Certifying the spin gap of the dication of biphenyl in the Hubbard model

The neutral parent is C₁₂H₁₀, with the SMILES c1ccc(-c2ccccc2)cc1. Its 12 carbons, numbered in that order, have one π orbital each, and the 13 bonds are 1–2–…–10, 11–12, 1–12, 4–11 and 5–10. The Hamiltonian is H = −t Σ hᵢⱼ + U Σ nᵢ↑nᵢ↓, where hᵢⱼ = Σσ (c†ᵢσ cⱼσ + h.c.) hops along a bond. Here t = 1 and U = 6, so energies are in units of t.

For 10 π electrons in this finite lattice model, E(S) is the lowest energy with total spin S. Which spin lies lowest, and by how much?

Bounds are rounded outwards (lower ones down, upper ones up). Gaps and ratios come from the rounded numbers.

The Hückel levels are ±2.278, ±1.891, ±1.317, ±1 (twice) and ±0.705, so 10 free electrons close a shell below a gap of 0.295. The table has the first four of the six possible spins.

S | multiplets | free electrons | E(S) ≤ (Lanczos vector)
0 | 169,884 | −14.97 | −8.033
1 | 283,140 | −14.68 | −7.892
2 | 141,570 | −12.97 | −7.131
3 | 30,030 | −10.66 | −6.260

The trial states suggest Δ = E(1) − E(0) ≈ 0.141, but a positive lower bound on Δ needs a lower bound on E(1) above −8.033. We minimize ⟨H⟩ over moments for which ⟨A†B⟩ is a positive semidefinite matrix, and verify the dual solution in interval arithmetic. The sector enters as ⟨A†Z⟩ = 0 for Z = Σnᵢ − 10 and the total Sᶻ − S and S⁺, which annihilate a multiplet's top state. Moments are averaged over the eight permutations of the atoms that preserve H. Rung 0 draws A and B from 1, cᵢσ, nᵢ, nᵢ↑nᵢ↓, cᵢ↑cᵢ↓ and the spins Sᵢ, and each later rung adds a family, all together with adjoints, spin-rotated images and i ↔ j.

rung | added | moments | seconds | E(0) ≥ | E(1) ≥ | Δ ≥ | Δ ≤
0 | – | 135 and 241 | 0.4 | −14.975 | −14.679 | −6.646 | 7.083
1 | nᵢ↓cᵢ↑ on the 12 atoms | 186 and 343 | 0.3 | −10.073 | −9.884 | −1.851 | 2.181
2 | Sᶻᵢcⱼ↑ + S⁻ᵢcⱼ↓ on the 13 bonds | 357 and 696 | 1 | −9.006 | −8.877 | −0.844 | 1.114
3 | Sᶻᵢcₖ↑ + S⁻ᵢcₖ↓ on the 16 pairs i, k two bonds apart | 685 and 1421 | 5.2 | −8.893 | −8.742 | −0.709 | 1.001
4 | Sᶻᵢ(nⱼ↓ − ½)cⱼ↑ + S⁻ᵢ(nⱼ↑ − ½)cⱼ↓ on the 13 bonds | 1045 and 2157 | 13 | −8.679 | −8.505 | −0.472 | 0.787
5 | c†ᵢσ cⱼσ′ and cᵢσ cⱼσ′ on the 13 bonds | 1216 and 2601 | 20 | −8.603 | −8.444 | −0.411 | 0.711
6 | nᵢcⱼ↑ on the 13 bonds | 1660 and 3517 | 45 | −8.503 | −8.362 | −0.329 | 0.611
7 | Sᵢ×Sⱼ on the 13 bonds | 1695 and 3663 | 50 | −8.501 | −8.356 | −0.323 | 0.609

No rung proves Δ > 0: the last leaves 0.464 between the bounds on E(1), which is 3.3 times the expected gap. The differences of each rung's two lower bounds, 0.189, 0.129, 0.151, 0.174, 0.159, 0.141 and 0.145 from rung 1 on, are only estimates. At rung 4, a rotation-invariant mixture with only ⟨S²⟩ ≥ 2 has 1045 moments and gives E(1) ≥ −8.678, a loss of 0.173. Keeping Sᶻ = 1 but dropping the condition on S⁺ gives −8.506, a loss of 0.001.

Some uncertified moments at rung 7, beside the symmetry-averaged trial states', are:

moment | S = 0, optimum | S = 0, trial | S = 1, optimum | S = 1, trial
⟨Sᶻ₁⟩ | 0.000 | 0.000 | 0.082 | 0.093
⟨Sᶻ₂⟩ | 0.000 | 0.000 | 0.065 | 0.048
⟨Sᶻ₃⟩ | 0.000 | 0.000 | 0.121 | 0.139
⟨Sᶻ₄⟩ | 0.000 | 0.000 | 0.047 | 0.033
⟨h₁₂⟩ | 0.914 | 0.840 | 0.911 | 0.880
⟨h₂₃⟩ | 0.940 | 1.049 | 0.885 | 0.858
⟨h₃₄⟩ | 0.810 | 0.656 | 0.825 | 0.794
⟨h₄₅⟩ | 0.809 | 0.947 | 0.775 | 0.775
electrons per orbital at −1.891 | 1.748 | 1.716 | 1.738 | 1.709
electrons per orbital at −1.317 | 1.610 | 1.606 | 1.595 | 1.607
electrons per orbital at −1.000 | 1.423 | 1.616 | 1.332 | 1.302
electrons per orbital at −0.705 | 0.910 | 0.408 | 1.033 | 1.020

For other values of U the first rungs give these lower bounds on Δ.

U | E(0) ≤ | E(1) ≤ | difference | rung 1 | rung 2 | rung 3 | rung 4
1 | −13.062 | −12.843 | 0.219 | −0.055 | 0.081 | 0.117 | 0.146
2 | −11.524 | −11.331 | 0.193 | −0.556 | −0.175 | −0.105 | −0.020
4 | −9.355 | −9.187 | 0.168 | −1.372 | −0.594 | −0.488 | −0.306
8 | −7.200 | −7.084 | 0.116 | −2.124 | −0.977 | −0.819 | −0.547
16 | −5.737 | −5.677 | 0.060 | −2.522 | −1.169 | −0.952 | −0.605